Free energy of the spin-½ XYZ model on the sodalite net with two types of bond at T = 10

The infinite sodalite net has sites A to F in each cell (x,y,z). With a bare letter meaning cell 0, the bonds of type 1 are the translates of A–C, A–D(1,0,0), B–C(0,1,0), B–D, C–E, C–F(1,0,0), D–E(0,1,0) and D–F; those of type 2 are the translates of A–B, A–E(0,0,−1), B–F(0,0,−1) and E–F. Each site has Pauli matrices X, Y, Z, and H is the sum of −XᵢXⱼ − 2 YᵢYⱼ − 3 ZᵢZⱼ over bonds of type 1 and −(1/4) XᵢXⱼ − (1/2) YᵢYⱼ − (3/4) ZᵢZⱼ over bonds of type 2. Bound f = −T ln tr e^(−H/T) per site.

Bounds are rounded outwards (lower ones down, upper ones up). Gaps and their scale Δ come from the printed numbers, and Δ is rounded up.

Cover the lattice with copies of a tile of N sites. The product of their Gibbs states gives Nf ≤ −T ln tr e^(−H_tile/T) + ⟨cut bonds⟩ (Gibbs–Bogoliubov).

The tile 1 = A(−1,0,0), 2 = C(−1,0,0), 3 = B, 4 = D, 5 = F, 6 = E(0,1,0) has the trace e^(1.85) + e^(1.84) + e^(1.48) + e^(1.33) + e^(1.28) + … ≈ 93.478, and the cut bonds average zero, so f ≤ −7.5628.

Now order the sites by z, then y, then x, then letter. Give each a shield, a few earlier sites, and let h be its bonds to earlier sites. By strong subadditivity, f is at least the mean over sites of ⟨h⟩ − T[S(site and shield) − S(shield)]. Each term alone is at least −T ln λmax(R), where R is e^(−h/T) traced over the site.
A has the earlier neighbour E(0,0,−1), and R = 2.009. Its shield then grows by B(0,−1,0), D(0,−1,0), F(0,0,−1).
B has the earlier neighbours A, F(0,0,−1), and R has eigenvalues 2.000, 2.012, 2.025, 2.032. Its shield then grows by A(−1,0,0), C(−1,0,0).
C has the earlier neighbours A, B(0,−1,0), and R has eigenvalues 2.000, 2.176, 2.385, 2.511. Its shield then grows by D(0,−1,0), D(1,−1,0).
D has the earlier neighbours B, A(−1,0,0), and R has eigenvalues 2.000, 2.176, 2.385, 2.511. Its shield then grows by C(−1,0,0), C.
E has the earlier neighbours C, D(0,−1,0), and R has eigenvalues 2.000, 2.176, 2.385, 2.511. Its shield then grows by D, C(−1,0,0).
F has the earlier neighbours E, D, C(−1,0,0), and R has eigenvalues 2.009 (×2), 2.179 (×2), 2.349 (×2), 2.574 (×2). Its shield then grows by E(−1,0,0).
So −(5/3) ln(2.009 × 2.032 × 2.511 × 2.511 × 2.511 × 2.574) gives f ≥ −8.53. The Markov entropy decomposition instead minimizes that mean over density matrices that agree wherever their images under H's symmetries overlap, with shields grown to k sites. Its gap to the best tiling's f ≤ −7.5628 is given relative to Δ = 0.909, the most that the best lower bound lets f lie below −T ln 2.
k | unknown averages | f ≥ | gap/Δ | time
1 | 33 | −8.2284 | 73% | 0.2 s
2 | 36 | −8.0192 | 50% | 0.2 s
3 | 135 | −7.8643 | 33% | 0.3 s
4 | 507 | −7.8401 | 31% | 1 s

These are some uncertified averages in the density matrices that attain those bounds, with a dash where none of them holds the sites.
average | k = 1 | k = 2 | k = 4
⟨XX⟩ on A, C | 0.012 | 0.027 | 0.037
⟨YY⟩ on A, C | 0.130 | 0.165 | 0.162
⟨ZZ⟩ on A, C | 0.486 | 0.368 | 0.303
⟨XX⟩ on A, B | 0.017 | 0.011 | 0.015
⟨YY⟩ on A, B | 0.055 | 0.041 | 0.044
⟨ZZ⟩ on A, B | 0.138 | 0.236 | 0.128
⟨ZZ⟩ on A, B(0,−1,0) | 0.889 | 0.249 | 0.142
⟨ZZ⟩ on E(0,0,−1), B(0,−1,0) | – | 0.911 | 0.650
⟨ZZ⟩ on A, F(0,0,−1) | 0.813 | 0.945 | 0.086

With translations as the only lattice symmetry, k = 3 gives −7.8957. For comparison, the high-temperature series −T ln 2 − (77/8)T⁻¹ + (129/16)T⁻² + (49/2)T⁻³ is no bound. It is set beside the bounds on f here.
T | k = 3 ≥ | tiles ≤ | series
40 | −27.965 | −27.896 | −27.961
20 | −14.337 | −14.196 | −14.321
10 | −7.865 | −7.562 | −7.789
5 | −5.247 | −4.590 | −4.872
5/2 | −4.641 | −3.514 | −2.725